The Neumann gap of a polyomino of 15 squares

· A B C · ·
· · D E F G
H I J K L M
N O · · · ·

With ∂ψ/∂n = 0 on the boundary of these 15 unit squares, the continuum −∇² has λ₁ = 0. Bound λ₂. Where does the comparison with a graph lose?

Bounds are rounded outwards (lower ones down, upper ones up). Widths come from the printed bounds.

Let m be the mean of ψ on a square. Over adjacent pairs, Σ(m − m′)² ≤ ∫|∇ψ|², and the variance within the squares is at most ∫|∇ψ|²/π². Adding the variances between and within them gives 1/λ₂ ≤ 1/a + 1/π², where a is the gap of the squares' graph Laplacian.

Dropping CE, EK, FL, GM and NO leaves a tree. Join every pair of squares by its path. By Cauchy–Schwarz, 15/a is at most the largest total length of the paths through one link.

link | smaller side | sizes | each side's summed distances to it | total length
DJ | ABCDEFG | 7, 8 | 11, 14 | 7×8 + 8×11 + 7×14 = 242
IJ | HINO | 4, 11 | 4, 24 | 4×11 + 11×4 + 4×24 = 184
DE | EFG | 3, 12 | 3, 27 | 3×12 + 12×3 + 3×27 = 153
JK | KLM | 3, 12 | 3, 26 | 3×12 + 12×3 + 3×26 = 150
BD | ABC | 3, 12 | 2, 28 | 3×12 + 12×2 + 3×28 = 144
EF | FG | 2, 13 | 1, 39 | 2×13 + 13×1 + 2×39 = 117
KL | LM | 2, 13 | 1, 38 | 2×13 + 13×1 + 2×38 = 115
HI | HN | 2, 13 | 1, 36 | 2×13 + 13×1 + 2×36 = 111
FG | G | 1, 14 | 0, 52 | 14 + 52 = 66
LM | M | 1, 14 | 0, 51 | 14 + 51 = 65
HN | N | 1, 14 | 0, 49 | 14 + 49 = 63
AB | A | 1, 14 | 0, 41 | 14 + 41 = 55
BC | C | 1, 14 | 0, 41 | 14 + 41 = 55
IO | O | 1, 14 | 0, 38 | 14 + 38 = 52

So a ≥ 15/242 and λ₂ ≥ 0.0615. The full Laplacian has the diagonal (1, 3, 2, 3, 4, 3, 2, 2, 3, 3, 3, 3, 2, 2, 2). With 0.166 taken off it, the pivots are 0.834, 1.63, 1.22, 1.92, 1.84, 2.29, 1.40, 1.83, 2.29, 1.44, 0.436, −3.47, 2.63, 1.15, 0.0018. Only L's is negative, so a > 0.166 and λ₂ ≥ 0.163. From above, try a bilinear ψ with these corner values:

  ·  −5  −5  −6  −6   ·   ·
  ·  −5  −4  −4  −7 −11 −12
 19  16   5  −2  −7 −11 −12
 19  17  11  −1  −7 −11 −12
 19  18  17   ·   ·   ·   ·

Summed from A to O, ∫|∇ψ|² = (4 + 16 + 24 + 304 + 106 + 96 + 6 + 40 + 532 + 640 + 184 + 96 + 6 + 16 + 172)/6 = 1121/3, ∫ψ² = (814 + 820 + 1200 + 196 + 952 + 2964 + 4764 + 11362 + 5662 + 694 + 742 + 2964 + 4764 + 11998 + 9010)/36 = 29453/18 and ∫ψ = 1/2. Without its mean, ψ gives λ₂ ≤ 0.229. On triangles of diameter h, Crouzeix–Raviart elements with Liu's correction, and conforming linear ones, give these lower and upper bounds:

h | edges | lower | upper | width/upper | time
1 | 101 | 0.182 | 0.233 | 22% | 9 ms
1/2 | 382 | 0.196 | 0.217 | 9.7% | 20 ms
1/4 | 1484 | 0.2021 | 0.2099 | 3.7% | 40 ms
1/8 | 5848 | 0.2044 | 0.2075 | 1.5% | 0.3 s (also bounding λ₃ to λ₆)

Test each step on an accurate normalized trial state, of energy 0.2059 (uncertified). Its Σ(m − m′)² is 0.168, which is 82% of that energy. Its means carry 98.5% of the norm, and their Rayleigh quotient on the graph is 0.171, against a ≈ 0.166. The largest jumps in m are 0.24 at IJ, 0.17 at JK, 0.12 at HI and 0.12 at DJ.